Sums of squares for the XYZ chain

Each site n ∈ ℤ has a spin ½, with Pauli matrices Xₙ, Yₙ, Zₙ, and

H = Σₙ [XₙXₙ₊₁ + 0.5 YₙYₙ₊₁ + 2 ZₙZₙ₊₁].

Bound the ground-state energy per site, e, by writing H as a constant plus squares.

Bounds are rounded outwards (lower ones down, upper ones up), but values after ≈ are rounded to the nearest. Gaps come from the printed numbers, unless stated otherwise.

Term by term, e ≥ −3.5. Anticommuting terms do better: (X₁X₂ + 2Z₂Z₃)² = 5, which leaves 0.5Y₁Y₂, so e ≥ −√5 − 0.5 ≥ −2.737.

A square A†A has a nonnegative mean, and a Pauli string's lies in [−1, 1]. Write ≃ for equality once summed over translates.
A = 11 + 9Z₁Z₂ + 4X₂X₃ + 2Y₂Y₃ has A†A = 222 + 198Z₁Z₂ + 88X₂X₃ + 44Y₂Y₃ − 16Z₂Z₃ ≃ 222 + 88X₁X₂ + 44Y₁Y₂ + 182Z₁Z₂.
The summand of H is then ≃ (1/91) A†A − 222/91 + (3/91) X₁X₂ + (3/182) Y₁Y₂, so e ≥ −222/91 − 3/91 − 3/182 = −453/182 ≈ −2.4890.

Matrix-product states of bond dimension χ give e ≤ −2.265 (χ = 2) and −2.273 (χ = 4 to 32). The best product state found has −2.000, which puts the correlation energy at about 0.273. Gaps to −2.273 below are fractions of that.

A semidefinite program finds the best squares built from all strings, of limited length, in a window of sites, with leftover terms of H bounded by their size:

most factors | most sites spanned | window | strings | e ≥ | gap | time
1 | 1 | 4 | 13 | −3.5 | 449% | 0.02 s
1 | 1 | 12 | 37 | −3.5 | 449% | 0.02 s
2 | 2 | 4 | 40 | −2.463 | 70% | 0.02 s
2 | 2 | 10 | 112 | −2.345 | 26% | 0.06 s
2 | 3 | 6 | 100 | −2.351 | 29% | 0.05 s
3 | 3 | 4 | 112 | −2.463 | 70% | 0.04 s
3 | 3 | 6 | 208 | −2.337 | 23% | 0.2 s
2 | 3 | 10 | 184 | −2.327 | 20% | 0.2 s
3 | 3 | 8 | 304 | −2.301 | 10% | 0.8 s
3 | 3 | 12 | 496 | −2.288 | 5.5% | 5 s
3 | 4 | 6 | 397 | −2.337 | 23% | 0.5 s
4 | 4 | 6 | 640 | −2.337 | 23% | 2 s

So −2.288 ≤ e ≤ −2.273. The lower bound comes from the row (3, 3, 12), by a separate certificate that is not printed. The row (2, 3, 10) falls from −2.327 to −2.339 when the squares may not use Yₙ anywhere, −2.336 without XₙZₙ₊₁, −2.336 without ZₙXₙ₊₁, −2.332 without Zₙ, −2.329 without Xₙ, −2.329 without YₙZₙ₊₁ and −2.329 without ZₙYₙ₊₁. Dropping ZₙZₙ₊₁ alone widens its unrounded gap by under 2%. Other strings, which it uses no more than these, were not tested.

uncertified mean | best row's optimum | trial state
XₙXₙ₊₁ | −0.388 | −0.360
YₙYₙ₊₁ | −0.370 | −0.343
ZₙZₙ₊₁ | −0.857 | −0.871